Magnetization steps of spins 1/2 on a ring of 12 with third-neighbour bonds

All 12 sites have spin s = 1/2. H = Σ J Sᵢ·Sⱼ over 24 bonds:
J = 2 on 1–2, 1–12, 2–3, 3–4, 4–5, 5–6, 6–7, 7–8, 8–9, 9–10, 10–11, 11–12
J = 1 on 1–4, 1–10, 2–5, 2–11, 3–6, 3–12, 4–7, 5–8, 6–9, 7–10, 8–11, 9–12
Bound the lowest energy E(S) of each total spin. With M the total Sᶻ, which M are provably the ground state's in H − hM?

Bounds on E(S) are rounded outwards (lower ones down, upper ones up). Gaps, steps and percentages come from the printed numbers.

The polarized state has E(6) = 12×0.5 + 12×0.25 = 9. A magnon Σ uᵢS⁻ᵢ lowers this by ε if εuᵢ = Σⱼ J sⱼ(uᵢ − uⱼ). Here Σⱼ J sⱼ is 3 on every site, which leads to ε(ε − 3)⁶(ε − 6)(ε² − 6ε + 6)² = 0. The largest ε is 6. Magnons are bosons whose hard cores and SᶻSᶻ repulsion (J > 0) only raise the energy, so E(6 − k) ≥ 9 − 6k, and ε is the saturation field. A mode with this ε has u = 1 on {1,3,5,7,9,11} and −1 on {2,4,6,8,10,12}.

For S = 1, split H − 2M into solvable pieces and their symmetry images, whose minima add up to a lower bound. S(A) sums the spins on the sites A, and a ⊗ b → c gives the sizes of two spins and of their sum. M′ is a piece's own M:
  0.25 S₁·S(2,4,10,12) is least at 1/2 ⊗ 2 → 3/2: 0.25×(−1.5) = −0.375 [12 images]
  0.5 S(1,3)·S(2,4) − 0.5M′ is least at 1 ⊗ 1 → 0: 0.5×(−2) − 0.5×0 = −1 [12 images]
Bonds in several pieces get their full J: 3×0.5 + 2×0.25 = 2 on 1–2; 0.5 + 2×0.25 = 1 on 1–4 (and bonds equivalent by symmetry). The pieces' fields total 4×0.5 = 2 on every site. The sum is −12×0.375 − 12×1 = −16.5, so at M = S, E(S) ≥ −16.5 + 2S.

A moment bound minimizes ⟨H⟩ requiring only ⟨O†O⟩ ≥ 0 for spin polynomials O of a given degree (at degree 3, scalars and vectors on connected sites), and that S² acts as S(S+1) in the moments used. From degree 2 it also uses two facts about a sector's lowest state: ⟨[H, Sᵢ·Sⱼ×Sₖ]⟩ = 0, and ⟨[O, [H, O]]⟩ ≥ 0 for O = Σ c Sᵢ·Sⱼ. At S = 1 the sizes are 6 (<0.1 s), 90 (0.1 s) and 570 (0.8 s) moments. Certified bounds on E(S), with the pieces retuned for each S:
S | multiplets | magnons ≥ | pieces ≥ | degree 1 ≥ | degree 2 ≥ | degree 3 ≥ | trial ≤
5 | 11 | 3.000 | 3.000 | −12.001 | 2.999 | 2.999 | 3.000
4 | 54 | −3.000 | −3.000 | −17.001 | −2.394 | −2.305 | −2.300
3 | 154 | −9.000 | −8.250 | −21.001 | −6.805 | −6.661 | −6.624
2 | 275 | −15.000 | −12.000 | −24.001 | −10.148 | −10.008 | −9.957
1 | 297 | −21.000 | −14.500 | −26.001 | −12.401 | −12.312 | −12.280
0 | 132 | −27.000 | −15.000 | −27.001 | −13.450 | −13.411 | −13.408

Relative to the spectrum's width, about 9 + 13.408 = 22.408, the worst gaps to the trial energies are 61% for magnons (at S = 0), 9.9% for pieces (at S = 1), 67% for degree 1 (at S = 5), 0.85% for degree 2 (at S = 2) and 0.23% for degree 3 (at S = 2).

M = S is lowest wherever its trial energy − hS is below the lower bound − hS′ of every other spin S′. That proves these steps below saturation:
  M = 0 between h = 0 and −12.312 + 13.408 = 1.096
  M = 1 between h = −12.28 + 13.411 = 1.131 and −10.008 + 12.28 = 2.272
  M = 2 between h = −9.957 + 12.312 = 2.355 and −6.661 + 9.957 = 3.296
  M = 3 between h = −6.624 + 10.008 = 3.384 and −2.305 + 6.624 = 4.319
  M = 4 between h = −2.3 + 6.661 = 4.361 and 3 + 2.3 = 5.3
  M = 5 between h = 3 + 2.305 = 5.305 and 9 − 3 = 6
The widest of these, at 1/6 of the full M, spans 19% of the saturation field. The graph is bipartite, so Lieb–Mattis gives S = 0 at h = 0 without any numerics.